The magnetization curve of the spin-½ Heisenberg trimerized chain

Each cell n ∈ ℤ has spins aₙ, bₙ and cₙ of length ½ (ħ = 1), and

H = H₀ − h Sᶻ_total, with H₀ = Σₙ [aₙ·bₙ + bₙ·cₙ + 0.75 cₙ·aₙ₊₁].

Bound M, the ground state's Sᶻ per cell, for h ≥ 0.

Bounds on energies, M and h are rounded outwards (lower ones down, upper ones up). Widths come from the printed bounds.

Let e(h) be the ground-state energy per cell. At h = 1.4, the translates of

K = 0.4 a₁·b₁ + 0.6 a₂·b₂ + b₁·c₁ + 0.75 c₁·a₂ − 0.3 aᶻ₁ − 1.1 aᶻ₂ − bᶻ₁ − 0.4 bᶻ₂ − 1.4 cᶻ₁

add up to H. The lowest sectors of K begin at −1.310 for total Sᶻ = −½ (10 states), −1.7012 for ½ (10), −1.699 for 3/2 (5) and −1.4125 for 5/2 (1). So e(1.4) ≥ −1.702.

Below, L ≤ e comes in the same way from clusters of up to eleven spins, with optimized weights. These are separate certificates, which are not printed, and L(1.4) = −1.6775 improves on the bound from K. A matrix-product state with ⟨H₀⟩ ≤ ε and magnetization m (both rounded safely) gives e ≤ U = ε − hm, rounded up. Reversing all spins shows that M ≥ 0 for h > 0. A ground state at h is a trial state at h′, so (h′ − h)M ≤ U(h) − L(h′), and the best h′ on each side gives the last column. A cluster certificate proves M = 1.5 for h > 1.844.

h | ε | m | U | L | proved M
0 | −1.2249 | 0 | −1.2249 | −1.241 | within ±0.13
0.2 | −1.2168 | 0.0795 | −1.2327 | −1.25 | 0 to 0.21
0.4 | −1.1904 | 0.1671 | −1.2572 | −1.275 | 0.04 to 0.29
0.6 | −1.1393 | 0.2685 | −1.3004 | −1.314 | 0.12 to 0.40
0.8 | −1.0079 | 0.4504 | −1.3682 | −1.38 | 0.27 to 0.51
1 | −0.968 | 0.5 | −1.468 | −1.4714 | 0.440 to 0.512
1.2 | −0.968 | 0.5 | −1.568 | −1.5703 | 0.483 to 0.548
1.4 | −0.8226 | 0.6051 | −1.6697 | −1.6775 | 0.49 to 0.78
1.6 | −0.439 | 0.8617 | −1.8177 | −1.8243 | 0.70 to 1.04
1.8 | 0.1702 | 1.2171 | −2.0205 | −2.0242 | 0.98 to 1.46
2 | 0.6875 | 1.5 | −2.3125 | −2.3125 | 1.5

The trial energy −0.968 − 0.5h exceeds L(0.8) by at most 0.012 and L(1.4) by at most 0.0095, so 0.5 − 0.012/(h − 0.8) ≤ M ≤ 0.5 + 0.0095/(1.4 − h) in between. For 1.05 ≤ h ≤ 1.15, this keeps M within 0.452 to 0.538, where 1/2 is 1/3 of saturation. The trial state at h = 1 has, averaged over n, ⟨aᶻₙ⟩ = 0.266, ⟨bᶻₙ⟩ = −0.033, ⟨cᶻₙ⟩ = 0.266, ⟨aₙ·bₙ⟩ = −0.461, ⟨bₙ·cₙ⟩ = −0.461 and ⟨cₙ·aₙ₊₁⟩ = −0.062.

At h = 1.2, the rows 1 and 1.4 give (−1.4714 + 1.568)/0.2 ≤ M ≤ (−1.568 + 1.6775)/0.2. That interval depends on the cluster (a run of sites in the order a₁, b₁, c₁, a₂, …) as follows.

best of up to three clusters of each length, by the sum of both L | L(1) | L(1.4) | M(1.2) | width, as a part of saturation | time
a₁…a₂ | −1.521 | −1.769 | 0.23 to 1.01 | 52% | 0.02 s
c₁…a₃ | −1.498 | −1.717 | 0.35 to 0.75 | 27% | 0.04 s
a₁…c₂ | −1.495 | −1.695 | 0.36 to 0.64 | 19% | 0.06 s
a₁…a₃ | −1.479 | −1.693 | 0.44 to 0.63 | 13% | 0.08 s
a₁…b₃ | −1.479 | −1.684 | 0.44 to 0.58 | 9.3% | 0.2 s
a₁…c₃ | −1.4754 | −1.6791 | 0.463 to 0.556 | 6.2% | 0.3 s
a₁…a₄ | −1.4716 | −1.6791 | 0.482 to 0.556 | 4.9% | 0.7 s
first table (up to 11 spins) | −1.4714 | −1.6775 | 0.483 to 0.548 | 4.3% | 1 s

The rounded table can't prove an exactly flat plateau, but it limits how wide one can be. A state of magnetization M has ⟨H₀⟩ ≥ L + hM for every row of the first table. To be a ground state it must lie at or below every trial energy, which is possible only between the fields listed here for chosen values of M.

M | ⟨H₀⟩ ≥ | lowest h | highest h
0 | −1.241 | 0 | (−1.1904 + 1.241)/0.1671 ≤ 0.31
1/2 | −0.9703 | (−0.9703 + 1.0079)/(0.5 − 0.4504) ≥ 0.75 | (−0.8226 + 0.9703)/(0.6051 − 0.5) ≤ 1.41
1 | −0.2242 | (−0.2242 + 0.439)/(1 − 0.8617) ≥ 1.55 | (0.1702 + 0.2242)/(1.2171 − 1) ≤ 1.82